The third light-hole miniband of a GaAs/AlGaAs superlattice with eight layers in 36.7 nm

At zero in-plane momentum, a light hole's envelope u(z) has H = −(d/dz) p (d/dz) + V, with p = (38.1/m) meV nm² for a relative mass m. These model layers repeat without end:

layer | material | d (nm) | V (meV) | m
1 | Al0.3Ga0.7As | 3 | 150 | 0.12
2 | GaAs | 7 | 0 | 0.09
3 | Al0.3Ga0.7As | 1.2 | 150 | 0.12
4 | GaAs | 6 | 0 | 0.09
5 | Al0.3Ga0.7As | 2.5 | 150 | 0.12
6 | GaAs | 7 | 0 | 0.09
7 | Al0.3Ga0.7As | 3 | 150 | 0.12
8 | GaAs | 7 | 0 | 0.09

Enclose miniband 3 for all Bloch vectors, in meV.

All bounds are rounded outwards (lower ones down, upper ones up). Widths, gaps and percentages come from the printed bounds.

A free (Neumann) cut lets u jump, so it can only lower the levels. A hard (Dirichlet) one forces u = 0, and can only raise them. Neither leaves any dependence on the Bloch vector. Cutting all eight interfaces leaves boxes with levels V + p(jπ/d)², from j = 0 if free and j = 1 if hard. Here p ≈ 317.5, 423.33, 317.5, 423.33, 317.5, 423.33, 317.5, 423.33 and pπ²/d² ≈ 348.2, 85.27, 2176, 116.1, 501.4, 85.27, 348.2, 85.27. Rounded outwards, the free levels start 0, 0, 0, 0 and the hard ones 86, 86, 86, 117.

Cutting through the middles of layers 1, 3, 5 and 7 leaves four wells.

between layers | lowest free levels ≥ | lowest hard levels ≤
1 and 3 | 22.8, 107.3 | 49.0, 197.4
3 and 5 | 25.9, 128.5 | 64.0
5 and 7 | 27.7, 111.2 | 43.3, 175.2
7 and 1 | 28.8 | 42.0, 169.7

Sorted, these put miniband 3 in [27.7, 49.0] and miniband 4 above 28.8, which doesn't separate them.

Each level is certified by a count. A layer's solution with end values u and w gives ⟨H − E⟩ = a(u² + w²) − 2buw, where q = √(|E − V|/p), a = pq cot qd and b = pq/sin qd (hyperbolic if E < V). Adding these forms gives an exact Schur complement, a cyclic matrix in which neighbouring interfaces couple by −b (the last by +b if u is antiperiodic). So the levels below E number Σ ⌊qd/π⌋, over layers with E > V, plus that matrix's negative pivots (Wittrick–Williams).

By Floquet theory the bottom of miniband 3 is the third periodic level. At E = 36.2, with p and q unrounded in the later columns:

layer | E − V | q | qd | a | b
1 | −113.8 | 0.5987 | 1.796 | 200.849 | 64.876
2 | 36.2 | 0.2924 | 2.047 | −63.847 | 139.288
3 | −113.8 | 0.5987 | 0.718 | 308.610 | 243.123
4 | 36.2 | 0.2924 | 1.755 | −23.006 | 125.912
5 | −113.8 | 0.5987 | 1.497 | 210.140 | 89.596
6 | 36.2 | 0.2924 | 2.047 | −63.847 | 139.288
7 | −113.8 | 0.5987 | 1.796 | 200.849 | 64.876
8 | 36.2 | 0.2924 | 2.047 | −63.847 | 139.288

From the interface before layer 1, the diagonal is 137.002, 137.002, 244.763, 285.604, 187.134, 146.293, 137.002, 137.002 and the corner entry −139.288. These rounded entries have pivots 137, 106, 62.2, −664, 211, 108, −42.2, 1.0, of the same signs as the exact ones, so the count is 0 + 2 = 2 and the bottom is above 36.2.

The top of miniband 3 is the third antiperiodic level. At E = 39:

layer | E − V | q | qd | a | b
1 | −111 | 0.5913 | 1.774 | 198.86 | 65.60
2 | 39 | 0.3035 | 2.125 | −79.46 | 151.08
3 | −111 | 0.5913 | 0.710 | 307.56 | 243.62
4 | 39 | 0.3035 | 1.821 | −32.86 | 132.63
5 | −111 | 0.5913 | 1.478 | 208.33 | 90.32
6 | 39 | 0.3035 | 2.125 | −79.46 | 151.08
7 | −111 | 0.5913 | 1.774 | 198.86 | 65.60
8 | 39 | 0.3035 | 2.125 | −79.46 | 151.08

From the interface before layer 1, the diagonal is 119.40, 119.40, 228.10, 274.70, 175.47, 128.87, 119.40, 119.40 and the corner entry 151.08. These rounded entries have pivots 119, 83.4, −45.7, 1573, 164, 79.2, −169, −2.8, of the same signs as the exact ones, so the count is 0 + 3 = 3 and the top is below 39.

Bisecting on the same count gives the levels for each choice of cut:

cut at | bottom ≥ | top ≤ | excess over the last row's width | time
every interface | 0 | 86 | 3039% | –
every barrier | 27.7 | 49.0 | 677% | 0.5 s
middle of layer 1 only | 35.72 | 40.07 | 59% | 0.1 s on average
middle of layer 2 only | 34.25 | 42.90 | 216% | –
middle of layer 3 only | 33.5 | 45.7 | 345% | –
middle of layer 4 only | 35.60 | 39.13 | 29% | –
middle of layer 5 only | 35.98 | 41.28 | 93% | –
middle of layer 6 only | 34.0 | 49.5 | 466% | –
middle of layer 7 only | 33.05 | 39.03 | 118% | –
middle of layer 8 only | 35.0 | 50.6 | 469% | –
no cut | 36.21 | 38.95 | – | 92 ms

The free cut in layer 7 loses about 3.2 at the bottom. Adding γu² just after it and subtracting γu² just before it changes nothing in the uncut crystal, but makes the bound 36.13 at γ = 740, 36.21 at γ = 1500 and 36.19 at γ = 2900 meV nm. These γ are chosen from the uncut crystal's edge state, as about half, once and twice its p(du/dz)/u ≈ 1474 there.

With no cut, the bottom is also at most 36.22 and the top at least 38.94, so the width lies in [2.72, 2.74]. Miniband 2 ends in [33.01, 33.02], so the gap below lies in [3.19, 3.21]. Miniband 4 starts in [50.69, 50.70], so the gap above lies in [11.74, 11.76].